How low can the lattice energy of rigid-ion Rb₃OF be, over all crystal structures?

Ions are modelled as classical hard spheres with central point charges: Rb⁺ of radius 1.5 Å, O²⁻ of radius 1.4 Å and F⁻ of radius 1.35 Å. Two ions that don't overlap have the energy Z_i Z_j/r, with r in Å, so the unit is e²/(4πε₀ Å), about 14.4 eV. The radii only define a model, which needn't reproduce a real compound. Bound E₀, the infimum of the Ewald energy per formula unit over all periodic arrangements with the composition Rb₃OF, at any density and with any cell.

Bounds are rounded outwards (lower ones down, upper ones up), and the separate crystals' energies up. Gaps come from the printed bounds, as does the final percentage saved, which is rounded up.

Onsager spreads each charge over its ion's surface. By Newton's theorem no pair energy changes, and the total with the self-energies Z²/(2R) is a nonnegative field energy. So E₀ ≥ −(3/1.5 + 4/1.4 + 1/1.35)/2 ≈ −(2 + 2.8571 + 0.7407)/2 ≥ −2.799. Shells of like sign may overlap, since that only lowers their repulsion. So the cations' shells can grow by δ if the anions' shrink by δ. The best δ solves 3/(1.5 + δ)² = 4/(1.4 − δ)² + 1/(1.35 − δ)², and δ = −0.24 gives E₀ ≥ −(3/1.26 + 4/1.64 + 1/1.59)/2 ≈ −(2.381 + 2.439 + 0.6289)/2 ≥ −2.725.

The contact distances are Rb–Rb 3, Rb–O 2.9, Rb–F 2.85, O–O 2.8, O–F 2.75, F–F 2.7, and the radius ratios are 1.07 and 1.11. Each structure type (or its antitype) below has its free parameters tuned within a range and is shrunk until ions touch. Only the nearest shells are listed.
type | O around Rb | F around Rb | touching, to 0.5% | volume (Å³) | E, at most
ilmenite (c/a = 2.57) | 2 at 2.90–2.91, 1 at 4.77 | 2 at 2.85, 1 at 4.94 | Rb–O, Rb–F | 145 | −2.2457
tilted perovskite (c/a = 2.5) | 2 at 2.90, 2 at 5.50 | 1 at 2.85, 2 at 4.01 | Rb–O, Rb–F | 163 | −2.2227
cubic perovskite | 2 at 2.90, 8 at 6.48 | 4 at 4.10, 8 at 7.10 | Rb–O | 195 | −2.1340
BaNiO₃ (c/a = 1) | 2 at 2.90, 2 at 6.47 | 2 at 4.10, 2 at 4.89 | Rb–O | 237 | −2.0539
The first is R-3 (hexagonal axes) with a = 7.315 and c/a = 2.574, F at (0, 0, 0.352), O at (0, 0, 0.142), Rb at (0.28, −0.012, 0.249). Separate crystals, Rb₂O (fluorite type, −1.7375) + RbF (CsCl type, −0.6184), give −2.3559, which is lower.
The ilmenite type lies 0.4793 above the better smearing bound. No shells overlap in it, so all of that is field energy.

More generally, replace each pair energy by a smooth h_ij(r) that is no larger beyond contact. If the matrix of Fourier transforms ĥ_ij(k) is positive semidefinite, the sum of h over all pairs and self-pairs is a sum of squares over k, so E₀ ≥ −[3h_RbRb(0) + h_OO(0) + h_FF(0)]/2. A semidefinite program takes h_ij as a Gaussian-smoothed pair energy plus a polynomial in r² times a Gaussian, and interval arithmetic verifies it. Its dual is the relaxed optimum, a set of neighbour shells (uncertified, and counted only above 0.02 neighbours) that no crystal need have. Gaps are relative to the best lattice energy found.
method | O touching Rb | F touching Rb | h_RbRb(0), h_OO(0), h_FF(0) | lower bound | gap | seconds (per Gaussian width)
ionic radii | – | – | 0.6667, 2.8571, 0.7407 | −2.799 | 19% | –
shifted radii | – | – | 0.794, 2.439, 0.629 | −2.725 | 16% | –
degree 3 | 4.25 | 2.24 | 0.6894, 2.3000, 0.5940 | −2.482 | 5.4% | 0.4
degree 7 | 3.86 | 1.99 | 0.6956, 2.2184, 0.5719 | −2.4386 | 3.5% | 0.6
degree 15 | 3.83 | 1.96 | 0.69661, 2.20976, 0.56964 | −2.4347 | 3.3% | 1.3
degree 23 | 3.83 | 1.96 | 0.69650, 2.20975, 0.56962 | −2.4345 | 3.3% | 2.4
So −2.4345 ≤ E₀ ≤ −2.3559.

nearest shells | relaxed optimum | ilmenite type
Rb around Rb | 9.33 at 3.34, 18.2 at 5.15 | 2 at 3.63, 1 at 3.77
O around Rb | 3.83 at 2.90, 10.4 at 5.50 | 2 at 2.90–2.91, 1 at 4.77
F around Rb | 1.96 at 2.85, 5.37 at 5.44 | 2 at 2.85, 1 at 4.94
O around O | 8.71 at 4.18, 6.31 at 5.87 | 3 at 4.32, 1 at 5.35
F around O | 5.53 at 4.12, 3.35 at 5.81 | 1 at 3.95, 3 at 4.82
F around F | 0.82 at 4.06, 1.7 at 5.75 | 3 at 4.28, 1 at 5.57
Without the hard cores between like charges, the gap grows by less than a hundredth of itself.

So forming Rb₃OF from the separate crystals above can save at most 3.4% of their lattice energy.